Free energy of the spin-½ Heisenberg ferromagnet in a field on the square–octagon lattice with two types of bond at T = 4

The infinite square–octagon lattice has sites A, B, C and D in each cell (x,y). With a bare letter meaning cell 0, the bonds of type 1 are the translates of A–B, A–C, A–D(0,−1), B–D and C–D; those of type 2 are the translates of B–C(−1,0). Each site has Pauli matrices σ = (X, Y, Z), and H is the sum of −σᵢ·σⱼ over bonds of type 1, −(1/2) σᵢ·σⱼ over bonds of type 2 and −Zᵢ over sites. Bound f = −T ln tr e^(−H/T) per site.

Bounds are rounded outwards (lower ones down, upper ones up). Gaps and their scale Δ come from the printed numbers, and Δ is rounded up.

Cover the lattice with copies of a tile of N sites. The product of their Gibbs states gives Nf ≤ −T ln tr e^(−H_tile/T) + ⟨cut bonds⟩ (Gibbs–Bogoliubov).

The tile 1 = A, 2 = B, 3 = C, 4 = D has these levels, with Sᶻ = ΣZᵢ/2.
total spin 0: 0, 8
total spin 1: 0 (×2), 4
total spin 2: −4
These are without the field, which adds −2 Sᶻ.
The trace is e^(2) + e^(3/2) + e^(1) + 3e^(1/2) + 4 + … ≈ 26.081, and the cut bonds add −0.1802, so f ≤ −3.3062.

These are the bounds from the tiles found to keep the most squared coupling, with times that leave out that search.
N | bonds kept | f ≤ | time
4 | 4 of 6 | −3.3062 | 0.02 s
8 | 9 of 12 | −3.3394 | 0.05 s
12 | 14 of 18 | −3.3504 | 3 s

Now order the sites by y, then x, then letter. Give each a shield, a few earlier sites, and let h be its bonds to earlier sites plus its field. By strong subadditivity, f is at least the mean over sites of ⟨h⟩ − T[S(site and shield) − S(shield)]. Each term alone is at least −T ln λmax(R), where R is e^(−h/T) traced over the site.
A has the earlier neighbour D(0,−1), and R has eigenvalues 2.109, 2.347. Its shield then grows by C(−1,0), D(1,−1), D(−1,0).
B has the earlier neighbours A, C(−1,0), and R has eigenvalues 2.087, 2.148, 2.344, 2.518. Its shield then grows by D(1,−1), D(−1,0).
C has the earlier neighbour A, and R has eigenvalues 2.109, 2.347. Its shield then grows by B, D(1,−1), D(−1,0).
D has the earlier neighbours C, B, and R has eigenvalues 2.063, 2.266, 2.511, 2.767. Its shield then grows by D(−1,0), D(1,−1).
So −ln(2.347 × 2.518 × 2.347 × 2.767) gives f ≥ −3.65. The Markov entropy decomposition instead minimizes that mean over density matrices that agree wherever their images under H's symmetries overlap, with shields grown to k sites. Its gap to the best tiling's f ≤ −3.3504 is given relative to Δ = 0.628, the most that the best lower bound lets f lie below −T ln 2.
k | unknown averages | f ≥ | gap/Δ | time
1 | 19 | −3.4501 | 16% | 0.2 s
2 | 25 | −3.4017 | 8.2% | 0.2 s
3 | 119 | −3.4004 | 8.0% | 0.3 s
4 | 434 | −3.4000 | 7.9% | 1 s

These are some uncertified averages in the density matrices that attain those bounds.
average | k = 1 | k = 2 | k = 4
⟨XX⟩ on A, B | 0.185 | 0.164 | 0.163
⟨ZZ⟩ on A, B | 0.311 | 0.307 | 0.306
⟨XX⟩ on A, D(0,−1) | 0.162 | 0.160 | 0.159
⟨ZZ⟩ on A, D(0,−1) | 0.301 | 0.308 | 0.310
⟨XX⟩ on B, C(−1,0) | 0.167 | 0.098 | 0.087
⟨ZZ⟩ on B, C(−1,0) | 0.286 | 0.244 | 0.238
⟨Z⟩ on A | 0.402 | 0.417 | 0.418
⟨Z⟩ on B | 0.386 | 0.404 | 0.405
⟨ZZ⟩ on A, C(−1,0) | 0.388 | 0.207 | 0.185

For comparison, the high-temperature series −T ln 2 − (79/32)T⁻¹ − (3/32)T⁻² + (547/768)T⁻³ is no bound. It is set beside the bounds on f here.
T | k = 3 ≥ | tiles ≤ | series
16 | −11.246 | −11.231 | −11.245
8 | −5.857 | −5.830 | −5.854
4 | −3.401 | −3.350 | −3.385
2 | −2.557 | −2.501 | −2.555
1 | −2.396 | −2.375 | −2.543